Rydberg blockade on a 10-site fragment of the simple cubic lattice, at detuning Δ = 0.5

Among 10 atoms, the blockaded pairs are 1–2, 1–4, 2–3, 2–5, 4–5, 4–7, 6–7, 6–9, 7–10, 8–9, 9–10. No such pair may be doubly excited. In units of half the Rabi frequency, H = −Σ σˣᵢ − Δk on the allowed configurations, where k counts excited atoms and Δ = 0.5. Bound the lowest energy E₀.

Bounds, including those on Hψ/ψ, ⟨k⟩ and the cliques' levels, are rounded outwards (lower ones down, upper ones up). Widths come from the printed bounds.

Keeping the blockade only inside the cliques {1}, {2,3}, {4,5}, {6}, {7,10}, {8,9} enlarges the space, which can only lower the energy. Each clique is then a superatom whose drive grows as √size, with lowest level −(0.5 + √(0.25 + 4×2))/2 > −1.687 and −(0.5 + √(0.25 + 4×1))/2 > −1.281, so E₀ ≥ −4×1.687 − 2×1.281 = −9.31.

Off-diagonal elements are ≤ 0, so E₀ ≥ min Hψ/ψ for any ψ > 0 (Barta). The N(k) configurations with k excitations leave at most F(k) atoms free to be excited. Take ψ = 0.94ᵏ. Then Hψ/ψ (last column) is lowest for an excited set that leaves the most free:
k | N | such a set | its free atoms | F | −k/0.94 − 0.5k − 0.94F ≥
0 | 1 | {} | {1…10} | 10 | −9.4
1 | 10 | {3} | {1,4…10} | 8 | −9.09
2 | 34 | {1,3} | {5…10} | 6 | −8.77
3 | 48 | {1,3,5} | {6…10} | 5 | −9.4
4 | 31 | {1,3,5,8} | {6,7,10} | 3 | −9.08
5 | 10 | {1,3,5,6,8} | {10} | 1 | −8.76
6 | 1 | {1,3,5,6,8,10} | {} | 0 | −9.39
So this ψ gives E₀ ≥ −9.40. From above, ψ = 1ᵏ weights the rows by N×1ᵏ ≈ 1, 10, 34, 48, 31, 10, 1. The unrounded weights give ⟨k⟩ ≥ 2.977, so E₀ ≤ −(0.5 + 2/1)⟨k⟩ ≤ −7.44.

Now let ψ be any function of k. Barta gives E₀ ≥ −9.08 if every ratio r(k) = ψ(k+1)/ψ(k) has F(k)r(k) ≤ 9.08 − 0.5k − k/r(k−1). Rounding each down:
  r(0) = 9.08/10 → 0.908
  r(1) = (9.08 − 0.5 − 1/0.908)/8 → 0.9348
  r(2) = (9.08 − 1 − 2/0.9348)/6 → 0.99
  r(3) = (9.08 − 1.5 − 3/0.99)/5 → 0.9099
  r(4) = (9.08 − 2 − 4/0.9099)/3 → 0.8946
  r(5) = (9.08 − 2.5 − 5/0.8946)/1 → 0.9909
and finally 9.08 − 3 − 6/0.9909 ≈ 0.025 ≥ 0. This is a tridiagonal eigenproblem with squared off-diagonals (k+1)F(k) = 10, 16, 18, 20, 15, 6. Rayleigh's upper bound replaces F(k) by its mean (k+1)N(k+1)/N(k), giving 10, 2²×34/10 ≈ 13.6, 3²×48/34 ≈ 12.7, 4²×31/48 ≈ 10.3, 5²×10/31 ≈ 8.06, 6²×1/10 ≈ 3.60.

Or each excited atom brings its own factor:
atoms | neighbours | factor | true occupation ≈
3, 8 | 3: {2} | 1.05 | 0.59
1, 5, 6, 10 | 1: {2,4} | 1.05 | 0.52
2, 9 | 2: {1,3,5} | 0.6 | 0.02
4, 7 | 4: {1,5,7} | 0.6 | 0.05
Of the 135 configurations, none is worse than the first of these three:
  {1,3,5,6,8,10} excited, none free: −3 − 6/1.05 ≥ −8.715
  {1,3,5} excited, {6…10} free: −1.5 − 3/1.05 − 3×1.05 − 2×0.6 ≥ −8.708
  none excited, all free: −6×1.05 − 4×0.6 ≥ −8.700
So E₀ ≥ −8.715, against −9.40 with one factor.

Barta's and Rayleigh's bounds, each optimized separately, with parameters counted after symmetry and widths relative to the 4.9139 that driving provably gains below −3:
  ψ(k), from the two tridiagonal eigenvalues (6 parameters): [−9.0792, −7.4957], 32%
  a factor per excited atom (4 parameters): [−8.7016, −7.8938], 16%
  × a function of k (9 parameters): [−8.5294, −7.8974], 13%
  × a factor per free atom (12 parameters): [−7.9672, −7.9130], 1.1%
  × second-neighbour pair factors (15 parameters): [−7.9417, −7.9133], 0.58%
  eigenvector (all 135 configurations): [−7.9140, −7.9139]

Eigenvectors also give E₀ ≥ −7.1186 at Δ = 0.25 and −8.8135 at 0.75. By concavity in Δ, the ground state's ⟨k⟩ lies between 4(7.9139 − 7.1186) = 3.1812 and 4(8.8135 − 7.9139) = 3.5984.